Relaxation rate of a birth–death process with pairwise autocatalysis

A count n = 0, 1, 2, … rises by one at rate b(n) = 12 + 0.2n(n − 1) (inflow + pairwise autocatalysis) and falls by one at rate d(n) = 0.5n(n + 1) + 40n/(n² + 1) (recombination with an excess partner + substrate-inhibited removal). Bound the generator's gap Δ, with no cut-off on n.

Bounds are rounded outwards (lower ones down, upper ones up), and the constant B in Hardy's inequality is rounded up. Percentages come from the printed bounds.

For any observable f, the differences f(n+1) − f(n) decay under a tridiagonal matrix whose row n is −d(n), a(n) = b(n) + d(n+1), −b(n+1). Constants drop out, so its lowest level is Δ. A positive trial vector with successive ratios v(n) gives Chen's Barta-type bound Δ ≥ inf κ(n), κ = a(n) − d(n)/v(n−1) − b(n+1)v(n).
With v = 1, κ = (3n⁵ + 11n⁴ + 19n³ − 179n² − 184n + 210)/[5(n² + 1)(n² + 2n + 2)], and runs 21, −2.4, −1.8, 18/85, 1.68, 2.79, …. Its least value is at n = 1, and gives no bound.
With v = 5/4, κ = (n⁶ + 15n⁵ − 11n⁴ + 121n³ − 572n² − 534n + 720)/[20(n² + 1)(n² + 2n + 2)], and runs 18, −1.3, −1.3, 18/85, 1.56, 2.83, …. Its least value is at n = 1, and gives no bound.

From π(n+1)/π(n) = b(n)/d(n+1), the equilibrium π runs 0.387, 0.221, 0.140, 0.096, 0.065, 0.042, 0.024, 0.013, 0.0065, 0.0030, …, with median 1. Hardy's inequality gives Δ ≥ 1/(4B), where B is the largest product of a tail's probability and the resistance Σ1/(πb) between it and the median. From the unrounded π, the largest on each side are 1/b(0) = 1/12 for n = 0 and 0.156 × 1.74 for n ≥ 4. So Δ ≥ 1/(4 × 0.272) ≥ 0.919.

To force κ ≥ x, take p(n) = b(n+1)v(n) from the pivots p(n) = a(n) − x − b(n)d(n)/p(n−1). Long values of b, d and a are shown to five digits, but used unrounded:
n | b | d | a | p at x = 2.89, rounded down | at 2.9, up
0 | 12 | 0 | 33 | 30.11 | 30.1
1 | 12 | 21 | 31 | 19.74 | 19.73
2 | 12.4 | 19 | 30.4 | 15.57 | 15.56
3 | 13.2 | 18 | 2772/85 | 14.46 | 14.45
4 | 14.4 | 330/17 | 2411/65 | 14.87 | 14.85
5 | 16 | 295/13 | 1609/37 | 16.17 | 16.14
6 | 18 | 1017/37 | 51.6 | 18.11 | 18.05
7 | 20.4 | 33.6 | 3986/65 | 20.58 | 20.45
8 | 23.2 | 532/13 | 72.590 | 23.56 | 23.27
9 | 26.4 | 2025/41 | 85.360 | 27.12 | 26.43
10 | 30 | 5955/101 | 6076/61 | 31.49 | 29.79
11 | 34 | 4246/61 | 3344/29 | 37.26 | 32.97
12 | 38.4 | 2358/29 | 11259/85 | 45.77 | 34.86
13 | 43.2 | 1599/17 | 151.04 | – | 31.59
14 | 48.4 | 107.84 | 171.05 | – | 2.926
15 | 54 | 122.65 | 192.49 | – | −2074
As p(12) ≥ b(13), continue with v = 1. Then κ(13 + j) − 2.89 ≥ (60j⁵ + 3831j⁴ + 97614j³ + 1236065j² + 7741662j + 19068590)/[100(j² + 28j + 197)(j² + 26j + 170)] ≥ 0, so Δ ≥ 2.89. The pivot −2074 shows that a finite block has a level at or below 2.9, so Δ ≤ 2.9.

The same two tests, with x optimized:
pivots kept | tail v | Δ ≥ | Δ ≤ | width over the best upper bound | seconds
3 | 9/8 | 0.411 | 9.25 | 305% | 0.1
6 | 1 | 2.65 | 3.84 | 41% | 0.1
9 | 1 | 2.854 | 3.04 | 6.4% | 0.2
11 | 1 | 2.8875 | 2.927 | 1.4% | 0.1
14 | 1 | 2.89488 | 2.8982 | 0.11% | 0.2
17 | 1 | 2.89538 | 2.89561 | 0.0079% | 0.2
20 | 1 | 2.89541 | 2.89543 | <0.001% | 0.2

So 2.89541 ≤ Δ ≤ 2.89543, a width of under 0.001% of the upper bound. Hardy reaches 32% of that bound. The test function n has ⟨b⟩/Var n ≈ 12.9/3.61, about 1.23 times that bound (uncertified).